Closed-form bounds for [6]radialene in the Hubbard model

The molecule is C₁₂H₁₂, with the SMILES C=C1C(=C)C(=C)C(=C)C(=C)C1=C. Its 12 carbons, numbered in that order, have one π orbital each, and the 12 bonds are 1–2–3–4, 5–6, 7–8, 9–10, 11–12, 2–11, 3–5, 5–7, 7–9 and 9–11. The Hamiltonian is H = −t Σ hᵢⱼ + U Σ nᵢ↑nᵢ↓, where hᵢⱼ = Σσ (c†ᵢσ cⱼσ + h.c.) hops along a bond. Here t = 1 and U = 4, so energies are in units of t.

We bracket E₀, the lowest energy of this finite lattice model with 12 π electrons, from the bond graph and its spectrum. Working figures are rounded, while bounds come from interval arithmetic.

Bounds are rounded outwards (lower ones down, upper ones up), and working figures to the nearest. Gaps and percentages come from the printed bounds, and a percentage after “at least” is rounded down.

The graph is bipartite, with the six atoms 1, 3, 6, 7, 10 and 11 on one sublattice and six on the other, so by Lieb's theorem the ground state has spin 0. Its adjacency matrix A has no zero eigenvalues, and the eigenvalues are ±x, where y = x² solves y⁶ − 12y⁵ + 48y⁴ − 78y³ + 48y² − 12y + 1 = 0. So x = 2.41421, 1.61803 (twice), 0.61803 (twice) and 0.41421. Dropping the repulsion gives E₀ ≥ −2Σx ≥ −14.602.

Langer and Mattis's bound splits H − 12 by spin, into two copies of Tσ + Σsᵢ(nᵢσ − ½), where Tσ is one spin's hopping and sᵢ = 2nᵢ,−σ − 1 = ±1 is conserved. With s the diagonal matrix of those signs, each is at least −½tr√(A² + 1 − (As + sA)). Changing sign on one sublattice reverses only the last term, so by concavity it can be dropped:
E₀ ≥ 12 − tr√(A² + 1) ≈ 12 − 2(2.6131 + 2×1.9021 + 2×1.1756 + 1.0824) = −7.7018, and the certified bound is E₀ ≥ −7.702.

Counting closed walks avoids the eigenvalues. From tr A² = 24, Jensen's inequality gives E₀ ≥ 12 − 12√(2 + 1) ≥ −8.785. The graph has 12 bonds, 18 two-bond paths, 24 three-bond paths, six three-armed stars and one 6-cycle, so tr A⁴ = 2×12 + 4×18 = 96 and tr A⁶ = 2×12 + 12×18 + 6×24 + 12×6 + 12×1 = 468. The Gauss rule with these moments of y = x² has nodes at the roots of 4y² − 23y + 14, 0.692 and 5.058, with weights 8.405 and 3.595. It can only overestimate √(y + 1), whose fourth derivative is negative, so E₀ ≥ −7.782, which recovers 93% of the 1.083 that Jensen lost.

For upper bounds, let the two spins fill the negative levels of −A with opposite staggered potentials ±Δ. At Δ = 1.6, with ω = √(x² + Δ²), each eigenvalue ±x contributes −x²/ω to the hopping energy and Δ/ω to the total staggered moment.

x | eigenvalues | ω | x²/ω | Δ/ω
2.41421 | 2 | 2.896 | 2.013 | 0.552
1.61803 | 4 | 2.276 | 1.150 | 0.703
0.61803 | 4 | 1.715 | 0.223 | 0.933
0.41421 | 2 | 1.653 | 0.104 | 0.968

The hopping energy is −9.726, and the moment per atom is m = 0.7987. Each atom's double occupancy is (1 − mᵢ²)/4, and uneven moments only lower the total, so this spin-density wave's repulsion is at most 12(1 − m²) ≈ 4.345, and E₀ ≤ −5.381. A self-consistent unrestricted determinant reaches −5.479, with |n↑ − n↓| = 0.88 (1, 4, 6, 8, 10, 12) and 0.68 (2, 3, 5, 7, 9, 11) on the atoms in brackets.

The free determinant Φ can also be mixed with Σ(nᵢ↑ − ½)(nᵢ↓ − ½)Φ. Φ's bond orders pᵢⱼ = (sign A)ᵢⱼ are 0.832 (1–2) and 0.385 (2–3) up to symmetry. Before rounding, they have Σp⁴ = 3.1382 over all pairs and Σp³ = 3.7972 over bonds. By Wick's theorem the new state has norm² v = (12 + 2×3.1382)/16 = 1.1423, and lies (14.6011 + 2×3.7972)/(4v) = 4.8576 above Φ. This two-state mixture has about −2.6011 + 2.4288 − √(2.4288² + 16v), and gives E₀ ≤ −5.089.

A product of singlets puts the two-electron ground state on 1–2, 3–4, 5–6, 7–8, 9–10 and 11–12 (2 − √8 = −0.8284 each). The other six bonds average to zero, so E₀ ≤ −4.970.

With the unrestricted determinant, −7.702 ≤ E₀ ≤ −5.479, a gap of 41% of that state's binding energy from separate atoms. A Lanczos vector over 853,776 determinants reaches −6.712, so at least 55% of that gap is on the upper side. Redoing the closed-form constructions at other U, with Δ retuned (to 0, the free determinant, for U ≤ 1), gives:

U | E₀ ≥ | ≤ spin-density wave | ≤ two-state mixture | ≤ product of singlets | gap to the best of these
0.5 | −13.214 | −13.101 | −13.159 | −10.593 | 0.42%
1 | −12.038 | −11.601 | −11.825 | −9.369 | 1.8%
2 | −10.184 | −8.697 | −9.407 | −7.416 | 8.3%
8 | −5.019 | −2.910 | 2.940 | −2.832 | 72%
16 | −2.837 | −1.488 | 18.556 | −1.477 | 91%